Bounds on the barrier to linearity of hydrogen selenide

H₂Se lies in the yz plane, with z pointing from Se along the bisector of its two equal bonds. The geometries, and the symmetries whose lowest states are wanted, are (each labelled in its own group):
∠HSeH | Se–H | state | configuration
91° | 1.48 Å | ¹A₁ in C₂v | 8a₁² 4b₂² 9a₁² 4b₁²
160° | 1.47 Å | ¹A₁ in C₂v | 8a₁² 4b₂² 9a₁² 4b₁²
180° | 1.43 Å | ¹Ag in D₂h | 6ag² 3b₂u² 3b₁u² 3b₃u²

At each geometry Ĥ is the Coulomb Hamiltonian of 8 electrons (28 more are frozen) in 6 orbitals: the highest occupied orbitals of restricted Hartree–Fock in cc-pVTZ, and the virtual combinations that complete the STO-3G space by largest overlap. Its rounded integrals define a finite-basis problem, not the continuum one. Bound the energy differences, in mEh, from k Lanczos steps on each Hartree–Fock (HF) determinant. Bounds are rounded outwards. Widths are taken from the printed bounds; other table entries, intermediate steps and diagnostics use unrounded values.

As exceptions, Ritz differences, bounds on differences and percentages based on them come from bounds that are already rounded. The percentage after “at least” is rounded down.

Count each spectrum from its own HF energy (−2401.048 Eh at 91°), so that the first Lanczos element is a₁ = 0. Later diagonal elements are a_k, and off-diagonal ones b_k. β is the second level rounded down, proved by an untimed Cholesky factorization of the whole matrix with its lowest state lifted. Percentages are the largest uncertified weights of excitations.
∠HSeH | HF energy | states | second level | β | largest part of b₁² | b₁ | a₂ | b₂
91° | 0 | 37 | 47% 4b₂ → 5b₂ | 513 | 26% 4b₂ 9a₁ → 5b₂ 10a₁ | 201.98 | 1295.10 | 415.66
160° | 104.39307 | 37 | 92% 9a₁ → 10a₁ | 193 | 25% 4b₂² → 10a₁² | 202.90 | 1277.11 | 488.14
180° | 133.41365 | 25 | 46% 3b₃u² → 7ag² | 481 | 37% 3b₂u² → 7ag² | 188.99 | 1401.67 | 504.25

The lowest Ritz value U is an upper bound, and Temple's U − σ²/(β − U) a lower one. Lehmann's, the best from the same moments, is the lowest level after adding the diagonal element that makes β an eigenvalue. Take k = 2. At 91°, U = 1295.10/2 − √(1295.10²/4 + 201.98²) ≈ −30.77, with the residual σ = 415.66×30.77/√(201.98² + 30.77²) = 62.60, so Temple gives −30.77 − 62.60²/543.77 ≈ −38.0. Lehmann's extra element is 513 + 415.66²/(1295.10 − 513 + 201.98²/513) = 713.5, which gives −37.1. At 180°, U = 1401.67/2 − √(1401.67²/4 + 188.99²) ≈ −25.03, with the residual σ = 504.25×25.03/√(188.99² + 25.03²) = 66.21, so Temple gives −25.03 − 66.21²/506.03 ≈ −33.7. Lehmann's extra element is 481 + 504.25²/(1401.67 − 481 + 188.99²/481) = 736.6, which gives −32.4.

To enclose the difference between 180° and 91° (uncertified, 138.0), start from that of the HF energies, add a bound on the first one's correlation energy, and subtract the opposite bound on the second's. The correlation energies shown use Lehmann's bound:
k | ms | correlation, 91° | correlation, 180° | Ritz difference (no bound) | Temple | Lehmann | width/difference
1 | 0.4 | [−79.6, 0] | [−74.3, 0] | 133.4 | [59.1, 213.1] | [59.1, 213.1] | 1.1
2 | 0.6 | [−37.1, −30.7] | [−32.4, −25.0] | 139.1 | [130.4, 146.5] | [131.7, 145.6] | 0.10
3 | 0.8 | [−33.46, −32.82] | [−29.4, −27.6] | 138.63 | [136.03, 139.39] | [136.83, 139.28] | 0.018
4 | 1 | [−33.13, −33.02] | [−28.64, −28.38] | 138.05 | [137.70, 138.20] | [137.79, 138.17] | 0.0028
6 | 1 | [−33.089, −33.085] | [−28.510, −28.503] | 138.00 | [137.986, 138.003] | [137.988, 138.000] | 8.7×10⁻⁵

Against the uncertified −33.088 and −28.506, the printed upper bounds at k = 4 are off by 0.068 and 0.126, which cancel to 0.058 in their difference. In the enclosure they add, along with Lehmann's 0.042 and 0.134, to 0.37 before its own rounding. The first row to prove that 180° lies above 91° is k = 1. Correlation within this space raises the difference by at least 3.4%.

∠HSeH | largest weights (uncertified) | correlation, k = 6 | above 91° | kJ/mol | CCSD(T), kJ/mol
91° | 97% RHF | [−33.089, −33.085] | 0 | 0 | 0
160° | 96% RHF and 1.0% 4b₂² → 10a₁² | [−36.07, −35.94] | [101.408, 101.543] | [266.24, 266.61] | 249.7
180° | 97% RHF and 1.5% 3b₂u² → 7ag² | [−28.510, −28.503] | [137.988, 138.000] | [362.28, 362.32] | 316.1

No other symmetry of the same spin in this space falls below these bounds. So in this model any path from 91° through the 180° geometry climbs at least 362.28 kJ/mol; other paths are not bounded. The last column, uncertified, correlates the valence electrons in all of cc-pVTZ. It puts 180° 13% below the middle of its interval, an effect of the small space that the bounds do not cover.